The ground-state spin of Cr₄V₄ as a pair of butterflies linked at the wing tips

Sites 1, 2, 5, 6 are Cr³⁺ (s = 3/2); sites 3, 4, 7, 8 are V⁴⁺ (s = 1/2). H = Σ J Sᵢ·Sⱼ over 12 bonds (model values, cm⁻¹):
J = 200 on 3–7, 4–8
J = 10 on 1–3, 1–4, 2–3, 2–4, 5–7, 5–8, 6–7, 6–8
J = 8 on 1–2, 5–6
Without diagonalizing, which total spin from 0 to 8 has the least energy E(S)? M is the total Sᶻ.

Bounds are rounded outwards (lower ones down, upper ones up). Differences and the percentage come from the printed bounds.

Lieb–Mattis fails on the loop 1–2–3–1, with its 3 antiferromagnetic bonds. A best collinear state turns 2, 3, 4, 5 down and frustrates 2–3, 2–4, 6–7, 6–8, for an energy −196 + 2×30 = −136 and |M| = 0.

S(A) sums the spins on the sites A, and a ⊗ b → c gives the sizes of two spins and of their sum. In a coupled state Sᵢ acts as gᵢS(A) (projection theorem), with g = 1 at first. Joining A to B adds the energy K times the product S(A)·S(B), where K = Σ J gᵢgⱼ over the bonds between them:
  S₃ with S₇, 1/2 ⊗ 1/2 → 0: product (0 − 0.75 − 0.75)/2 = −0.75, K = 200, energy −150.
  S₄ with S₈, 1/2 ⊗ 1/2 → 0: product (0 − 0.75 − 0.75)/2 = −0.75, K = 200, energy −150.
  S₅ with S₆, 3/2 ⊗ 3/2 → 0: product (0 − 3.75 − 3.75)/2 = −3.75, K = 8, energy −30.
  S₁ with S₂, 3/2 ⊗ 3/2 → 0: product (0 − 3.75 − 3.75)/2 = −3.75, K = 8, energy −30.
So min E ≤ −2×150 − 2×30 = −360, with S = 0. DMRG finds nothing lower, which leaves E(0) ≤ −360. Any sector with a lower bound above that is out.

Split H − 20M into solvable pieces and their symmetry images, whose minima add up to a lower bound. M′ is a piece's own M:
  176 S₃·S₇ − 10M′ is least at 1/2 ⊗ 1/2 → 0: 176×(−0.75) − 10×0 = −132; likewise S₄·S₈
  6 S₃·S(1,7) is least at 1/2 ⊗ 2 → 3/2: 6×(−1.5) = −9 [8 images]
  2 S(1,2,3)² − 10M′ is least at spin 3/2: 2×3.75 − 10×(3/2) = −7.5; likewise S(1,2,4)², S(5,6,7)² and S(5,6,8)²
Bonds in several pieces get their full J: 2×4 = 8 on 1–2; 6 + 4 = 10 on 1–3; 176 + 4×6 = 200 on 3–7 (and bonds equivalent by symmetry). The pieces' fields total 2×10 = 20 on every site. Subtract the squares' s(s+1) terms, 66. The sum is −2×132 − 8×9 − 4×7.5 − 66 = −432, so at M = S, E(S) ≥ −432 + 20S. That reaches −360 at S ≈ 3.60, and excludes S ≥ 4.

A moment bound minimizes ⟨H⟩ requiring only ⟨O†O⟩ ≥ 0 for spin polynomials O of a given degree (at degree 3, scalars and vectors on connected sites), and that S² acts as S(S+1) in the moments used. Optimality adds two facts about a sector's lowest state: ⟨[H, Sᵢ·Sⱼ×Sₖ]⟩ = 0, and ⟨[O, [H, O]]⟩ ≥ 0 for O = Σ c Sᵢ·Sⱼ. Certified bounds on E(S) (costs are for S = 0), with a dash where one wasn't run:
S | multiplets | degree 1 (7 moments, <0.1 s) ≥ | degree 2 (50, <0.1 s) ≥ | + optimality (50, <0.1 s) ≥ | + degree 3 (123, 0.1 s) ≥ | trial ≤
0 | 46 | −397.51 | −360.01 | −360.01 | −360.01 | −360.00
1 | 120 | −393.52 | −354.25 | −354.25 | −354.11 | −352.51
2 | 152 | −385.54 | −344.50 | – | – | –
3 | 140 | −373.56 | −330.74 | – | – | –
The spins not listed are already excluded.

Degree 1 removes none; degree 2 removes S = 1, 2 and 3. E(0) is enclosed to 0.01 cm⁻¹ (0.0028% of 360). So the ground state has S = 0, as the collinear state suggests. The lowest level of another spin lies between −354.11 + 360 = 5.89 and −352.51 + 360.01 = 7.5 cm⁻¹ higher.

Uncertified, symmetrized ⟨Sᵢ·Sⱼ⟩ at S = 0 in the last relaxation (trial state in brackets), for one bond of each symmetry class: −3.75 (−3.75) on 1–2, 0.00 (0.00) on 1–3, −0.75 (−0.75) on 3–7.